Anticommutation bounds for the Kitaev model in a field on a ring of 11 with one edge capped

With Pauli matrices X, Y, Z on 12 sites, H is the sum of
2XᵢXⱼ on i–j = 1–12, 2–3, 4–5, 6–7, 8–9, 10–11
YᵢYⱼ on i–j = 1–11, 2–12
ZᵢZⱼ on i–j = 1–2, 3–4, 5–6, 7–8, 9–10
−2Zᵢ on every site
Bound its lowest eigenvalue E₀.

Bounds, including those on the stars' eigenvalues, are rounded outwards (lower ones down, upper ones up). Percentages come from the printed bounds.

The 25 terms alone give E₀ ≥ −18×2 − 7×1 = −43. If strings P anticommute in pairs, (Σ cP)² = Σ c². Split H into such groups, and add up their minima:
  2X₁X₁₂ + Y₂Y₁₂ − 2Z₁₂ ≥ −3
  2X₂X₃ − 2Z₃ ≥ −√8
  2X₄X₅ − 2Z₄ ≥ −√8
  2X₆X₇ − 2Z₆ ≥ −√8
  2X₈X₉ − 2Z₈ ≥ −√8
  2X₁₀X₁₁ + Y₁Y₁₁ − 2Z₁₁ ≥ −3
  the 11 terms left, one by one, ≥ −17
So E₀ ≥ −2×3 − 4×√8 − 5×1 − 6×2 ≥ −34.314.

Halving some terms between two groups does better:
  X₁X₁₂ + 0.5Y₁Y₁₁ − 2Z₁ ≥ −√5.25
  X₁X₁₂ + 0.5Y₂Y₁₂ − 2Z₁₂ ≥ −√5.25
  X₂X₃ + 0.5Y₂Y₁₂ − 2Z₂ ≥ −√5.25
  X₂X₃ − 2Z₃ ≥ −√5
  X₄X₅ − 2Z₄ ≥ −√5
  X₄X₅ − 2Z₅ ≥ −√5
  X₆X₇ − 2Z₆ ≥ −√5
  X₆X₇ − 2Z₇ ≥ −√5
  X₈X₉ − 2Z₈ ≥ −√5
  X₈X₉ − 2Z₉ ≥ −√5
  X₁₀X₁₁ + 0.5Y₁Y₁₁ − 2Z₁₁ ≥ −√5.25
  X₁₀X₁₁ − 2Z₁₀ ≥ −√5
  the 5 terms left, one by one, ≥ −5
So E₀ ≥ −4×√5.25 − 8×√5 − 5×1 ≥ −32.054.

Or split H into stars, each with the field on a site and half of each of its bonds. Their lowest eigenvalues are at least −2.739 for {1,2}, −2.693 for {3…10} and −2.292 for {11,12}, so E₀ ≥ −31.606.

From above, take a stabilizer state with Z₁ = Z₂ = Z₃ = Z₄ = Z₅ = Z₈ = Z₉ = Z₁₀ = Z₁₁ = Z₁₂ = +1 and X₆X₇ = −1. Then Z₁Z₂ = Z₁·Z₂ = +1 (frustrated), Z₃Z₄ = Z₃·Z₄ = +1 (frustrated) and Z₉Z₁₀ = Z₉·Z₁₀ = +1 (frustrated). The other 11 terms average 0, as each anticommutes with one of these (X₁X₁₂ with Z₁, X₂X₃ with Z₂, X₄X₅ with Z₄, X₈X₉ with Z₈, X₁₀X₁₁ with Z₁₀, Y₁Y₁₁ with Z₁, Y₂Y₁₂ with Z₂, Z₅Z₆ with X₆X₇, …). So E₀ ≤ −11×2 + 3×1 = −19.

A Lanczos vector on 4096 states certifies E₀ ≤ −23.51553. Relative to that upper bound, the groups are 36% off, the stars 34% and the stabilizer state 19%. A moment bound minimizes ⟨H⟩ requiring only ⟨O†O⟩ ≥ 0, for O in the span of 1 and:
  the 36 single Paulis (114 moments after symmetry): E₀ ≥ −26.052, 11% off
  the 25 terms, knowing only which anticommute (Lovász): E₀ ≥ −31.588, 34% off
  the terms, with their true products (278 moments): E₀ ≥ −23.715, 0.85% off
  + all strings on a site or bond (1037 moments, 0.6 s): E₀ ≥ −23.5183, 0.012% off
  + products of touching terms (1279 moments, 1 s): E₀ ≥ −23.51590, 0.0016% off

Uncertified means of each type of term:
term | Lovász | last relaxation | a ground state
XX | −0.380 | −0.597 | −0.597
YY | −0.201 | −0.221 | −0.220
ZZ | −0.921 | 0.581 | 0.581
Z | 0.918 | 0.784 | 0.784